A sum of squares for three coupled anharmonic coordinates

A particle in three dimensions has H = −∇² + V with V = x⁴/2 + x²z²/2 + 9y⁴ + y²z² + 9z² (ħ²/2m = 1). E₀ is its lowest energy. Enclose E₀ between a sum of squares and a Gaussian.

Bounds are rounded outwards (lower ones down, upper ones up). Gaps and percentages come from the rounded numbers as printed.

For any real vector field W, H = ΣAᵢ†Aᵢ + U with Aᵢ = ∂ᵢ + Wᵢ and U = V + div W − |W|². So E₀ ≥ min U.

W = (x, y, z) has div W = 3 and |W|² = x² + y² + z², so
  U = x⁴/2 + x²z²/2 + 9y⁴ + y²z² − x² − y² + 8z² + 3
    = (1/2)(x² − 1)² + 9(y² − 1/18)² + x²z²/2 + y²z² + 8z² + 89/36
and E₀ ≥ 89/36 > 2.47.

W = (2x/3, 2y, 3z) has div W = 17/3 and |W|² = 4x²/9 + 4y² + 9z², so
  U = x⁴/2 + x²z²/2 + 9y⁴ + y²z² − 4x²/9 − 4y² + 17/3
    = (1/2)(x² − 4/9)² + 9(y² − 2/9)² + x²z²/2 + y²z² + 415/81
and E₀ ≥ 415/81 > 5.12.

Upper bound. Let ψ² be Gaussian with variances (α, β, δ) and mean 0, so that its kinetic energy is 1/(4α) + 1/(4β) + 1/(4δ). Here ⟨V⟩ = 3α²/2 + αδ/2 + 27β² + βδ + 9δ. With α = 1/2, β = 1/6 and δ = 1/6, E₀ ≤ (1/2 + 3/2 + 3/2) + (3/8 + 1/24 + 3/4 + 1/36 + 3/2) = 223/36 < 6.20.

So 5.12 ≤ E₀ ≤ 6.20, a gap of 18% of the zero-point energy. Numerically (uncertified) E₀ ≈ 6.113. On the same scale the lower bounds 2.47 and 5.12 miss it by 60% and 16%, and the upper by 1.4%.